Bounds on ground-state correlations in the depleted Kondo model on the chain at n = 1

Spin-½ electrons move on an infinite one-dimensional lattice with sites A and B in each cell. Each site i of kind A also has a localized spin ½, labelled i′. Each cell's bonds, with the far end's cell offset in brackets, are A–B, B–A(1). Each site has two bonds.

  H = −Σ_bonds t T_ij + Σ_sites J_K S_i·S_i′,

with T_ij = Σ_σ (c†_iσ c_jσ + h.c.), q_i = n_i − 1 and S_i the spin at i. Here t = 1; J_K = −2 on A; J_K = 0 on B. There is n = 1 electron per site, and e is the ground-state energy per site. What can be proved about ⟨S(A0)·S(A0′)⟩ and ⟨q(A0)²⟩ and about other local means, in any ground state averaged over the translations and point symmetries of H? Sites are named by position, so B1 is site B of cell 1.

Bounds and proved ranges are rounded outwards (lower ends down, upper ends up). Percentages and ratios come from the printed numbers.

Averaging also over spin rotations and the particle–hole symmetry changes none of the means bounded here. The state's expectation values (moments) have the given density, and obey four more kinds of constraint. Minimizing and maximizing a mean over all symmetric moments that do so is a semidefinite program, whose dual certifies the range.

Positivity: ⟨O†O⟩ ≥ 0 for every O on one bond, and for all linear combinations of the following. Operators are taken from windows: those of radius 0 to 4, counted in bonds, around the site B0 hold 1, 3, 5, 7 and 9 sites. The largest supplies c_i; {b_i, S_i′ c_i}. That of radius 3 supplies S_i; {n_i, n_i², S_i S_i′}; c_i c_i; c†_i c_j; c_i c_j; q_i c_j; S_i c_j; c†_i c_j c_j; S_i S_j; S_i c_l. Here a pair i, j is a bond; l is two bonds from i; b_iσ = (2n_i,−σ − 1)c_iσ. Adjoints and all spin components are included, and an index may be primed. Positivity is also imposed for all O on the sites A0 B0 A1 and B0 A1 B1. These involve 766 moments and give e ≥ −1.3529.

Energy: a ground state lies below every trial state. Uncorrelated sites, filled at random so as to minimize just the on-site terms, have energy −0.25. A Fermi sea among frozen local spins (a net spin of 0.25 per site) gives e ≤ −1.3126. Matrix-product states of bond dimension 16, 40 and 100 give e ≤ −1.3314, −1.3350 and −1.3354, the last with Sᶻ = 1/2 per cell. So the moments' energy is held below −1.3354.

Stationarity: ⟨[H, O]⟩ = 0 for every number-conserving O. A search among O of low degree gave 21 independent equations with no new moments, raising the bound to −1.3528.

Stability: the state is a ground state of H − μN for some chemical potential μ, so ⟨O†[H − μN, O]⟩ ≥ 0. This is imposed for linear combinations of one-site operators from the window of radius 3. Particle–hole symmetry allows μ = 0, so they may add or remove particles. For Hermitian O it is the sum rule ⟨[O, [H, O]]⟩ ≥ 0:
  O = q(A0) gives 2⟨T(A0,B0)⟩ ≥ 0;
  O = Sᶻ(A0) gives (4/3)⟨S(A0)·S(A0′)⟩ + 0.5⟨T(A0,B0)⟩ ≥ 0.

The table has the proved ranges as constraints are added, and then as some are weakened again.
constraints | ⟨S(A0)·S(A0′)⟩ | ⟨q(A0)²⟩ | seconds
single bonds and energy | −0.3229 to 0.2211 | 0.101 to 0.874 | <0.1
positivity and energy | 0.0490 to 0.1369 | 0.374 to 0.555 | 3
+ stationarity | 0.0712 to 0.1105 | 0.423 to 0.501 | 3
+ stability | 0.0798 to 0.1103 | 0.423 to 0.500 | 3
all four, with the mean-field ceiling −1.3126 | 0.0760 to 0.1161 | 0.406 to 0.517 | 3
no energy ceiling | 0.0758 to 0.1167 | 0.399 to 0.521 | 3
no energy ceiling and no stability | −0.5770 to 0.2500 | 0.000 to 1.000 | 3
For ⟨S(A0)·S(A0′)⟩, stationarity narrows the range by 55%, and stability then narrows it by 22%. With no ceiling it is 1.3 times as wide, and there stability cuts 95% of the range. For ⟨q(A0)²⟩, stationarity narrows the range by 57%, and stability then narrows it by 1.3%. With no ceiling it is 1.6 times as wide, and there stability cuts 88% of the range.

With all constraints, and P_ij = c†_i↑ c†_i↓ c_j↓ c_j↑ + h.c., the proved ranges are these, beside uncertified values.
mean | bonds apart | proved range | best trial state | mean field
⟨q(A0)²⟩ | 0 | 0.423 to 0.500 | 0.454 | 0.462
⟨q(B0)²⟩ | 0 | 0.423 to 0.550 | 0.475 | 0.465
⟨T(A0,B0)⟩ | 1 | 1.225 to 1.264 | 1.236 | 1.244
⟨T(A0,B1)⟩ | 3 | −0.493 to −0.333 | −0.383 | −0.375
⟨S(A0)·S(A0′)⟩ | 0 | 0.0798 to 0.1103 | 0.0991 | 0.0688
⟨S(A0)·S(B0)⟩ | 1 | −0.197 to −0.124 | −0.159 | −0.163
⟨S(A0)·S(A1)⟩ | 2 | −0.053 to 0.050 | 0.015 | 0.021
⟨S(B0)·S(B1)⟩ | 2 | −0.053 to 0.062 | 0.014 | 0.019
⟨S(A0′)·S(A1′)⟩ | 2 | −0.665 to 0.250 | 0.234 | 0.250
⟨q(A0) q(B0)⟩ | 1 | −0.259 to −0.129 | −0.189 | −0.193
⟨q(A0) q(A1)⟩ | 2 | −0.100 to 0.068 | −0.005 | −0.007
⟨q(B0) q(B1)⟩ | 2 | −0.124 to 0.091 | −0.009 | −0.006
⟨q(A0) q(B1)⟩ | 3 | −0.177 to 0.161 | −0.018 | −0.018
⟨P(A0,B0)⟩ | 1 | 0.138 to 0.237 | 0.189 | 0.193
⟨P(B0,B1)⟩ | 2 | −0.104 to 0.084 | −0.009 | −0.006
⟨P(A0,A1)⟩ | 2 | −0.086 to 0.062 | −0.005 | −0.007

The sign of the spin correlation is antiferromagnetic for ⟨S(A0)·S(B0)⟩, and ferromagnetic for ⟨S(A0)·S(A0′)⟩, and left open for ⟨S(A0)·S(A1)⟩, ⟨S(B0)·S(B1)⟩ and ⟨S(A0′)·S(A1′)⟩. The ranges exclude the mean-field value of ⟨S(A0)·S(A0′)⟩. The energy itself is known to 1.6% of the 1.0854 gained over the uncorrelated sites: −1.3528 ≤ e ≤ −1.3354.